Quantum free energy of a crystal with the half-Heusler structure at T = 1/8

An infinite crystal has lattice vectors (0, 2, 2), (2, 0, 2) and (2, 2, 0), with A of mass 1 at (0, 0, 0), B of mass 4 at (1, 1, 1) and C of mass 8 at (2, 2, 2). Each pair along a unit vector n has energy ½κ(n·(u − u′))² in its displacements, with κ = 3 at distance √3 and κ = 1 at distance 2. With ħ and Boltzmann's constant 1, bound W, the excess of the quantum over the classical free energy per mode.

Bounds are rounded outwards (lower ones down, upper ones up), and the gaps between them come from the printed numbers.

W is the mean of g = T ln(sinh y/y), y = 4√x, over the eigenvalues x = ω² of D, the matrix of force constants with each row divided by the mass of its site. As a sum of T ln(1 + x/ν²) over Matsubara frequencies ν, g(x) has derivatives of alternating sign. Since (a − b)² ≤ 2a² + 2b² for each spring, x is at most twice the highest ω² of one atom with the rest clamped, so x ≤ 12.

Site A has four springs of 3 to mass 4 and six springs of 1 to mass 8, so its own block of D has eigenvalues 6, 6, 6 and it adds to tr D² 3×6² + 4×9/4 + 6×1/8 = 471/4.
Site B has four springs of 3 to mass 8 and four springs of 3 to mass 1, so its own block of D has eigenvalues 2, 2, 2 and it adds to tr D² 3×2² + 4×9/32 + 4×9/4 = 177/8.
Site C has four springs of 3 to mass 4 and six springs of 1 to mass 1, so its own block of D has eigenvalues 3/4, 3/4, 3/4 and it adds to tr D² 3×(3/4)² + 4×9/32 + 6×1/8 = 57/16.

For k = 0, 1, …, the moments mₖ = ⟨xᵏ⟩ begin 1, 35/12, 255/16, 19541/192, 518723/768, 3480575/768, 62534671/2048. The means of (12 − x)xᵏ begin 109/12, 305/16, 17179/192, 419245/768, 2744101/768, 48843729/2048.

A Gauss, Radau or Lobatto rule replaces the spectrum by a few weighted nodes with the same moments up to order K, fixing none, one or both ends of x's range as nodes. The others are the roots of a polynomial that is orthogonal under the weight which vanishes at those ends. The rule integrates a Hermite interpolant of g, whose remainder has one sign, so rules with a node at 0 give lower bounds and the others upper bounds.
K = 1: Lobatto gives (109/144) g(0) + (35/144) g(12), so W ≥ 0.320.
   Gauss gives g(35/12), so W ≤ 0.528.
K = 2: Radau gives (214/459) g(0) + (245/459) g(153/28), so W ≥ 0.428.
   Radau gives 0.9174 g(915/436) + 0.08262 g(12) ≈ 0.384 + 0.109, so W ≤ 0.493.
K = 3: Lobatto gives 0.4185 g(0) + 0.55586 g(4.6937) + 0.025634 g(12) ≈ 0 + 0.4039 + 0.0338, so W ≥ 0.437.
   Gauss, from the roots of 8560x² − 63696x + 49355, gives 0.6414 g(0.8786) + 0.3586 g(6.563) ≈ 0.139 + 0.324, so W ≤ 0.463.
K = 4: Radau, from the roots of 789680x² − 6412880x + 7486207, gives 0.18267 g(0) + 0.48461 g(1.4133) + 0.33272 g(6.7075) ≈ 0 + 0.1516 + 0.3048, so W ≥ 0.4564.
   Radau, from the roots of 8282288x² − 59957840x + 44245567, gives 0.6288 g(0.8340) + 0.36852 g(6.4053) + 0.002643 g(12) ≈ 0.1308 + 0.3278 + 0.0035, so W ≤ 0.4621.

Gaps are relative to the last row's midpoint, W ≈ 0.459, and some odd K are skipped.
K | W ≥ | W ≤ | gap/W
5 | 0.4568 | 0.4593 | 0.54%
6 | 0.4578 | 0.4590 | 0.26%
7 | 0.45804 | 0.45871 | 0.15%
8 | 0.45853 | 0.45869 | 0.035%
10 | 0.458591 | 0.458615 | 0.0052%
12 | 0.4585993 | 0.4586070 | 0.0017%
These rules and 12 exact moments took 1 s. The Wigner–Kirkwood series begins 35/36 − 17/6 + 156328/8505 − 2074892/14175 ≈ −129.9, with growing terms. Over a range of T, K = 8 gives:
T | W ≥ | W ≤
1/2 | 0.210903 | 0.210904
1/4 | 0.334682 | 0.334685
1/8 | 0.45853 | 0.45869
1/16 | 0.5591 | 0.5603
1/32 | 0.6299 | 0.6326

The derivatives of √x alternate too, so the K = 12 rules put the zero-point energy per mode at 0.7453 ≤ ⟨ω⟩/2 ≤ 0.7474.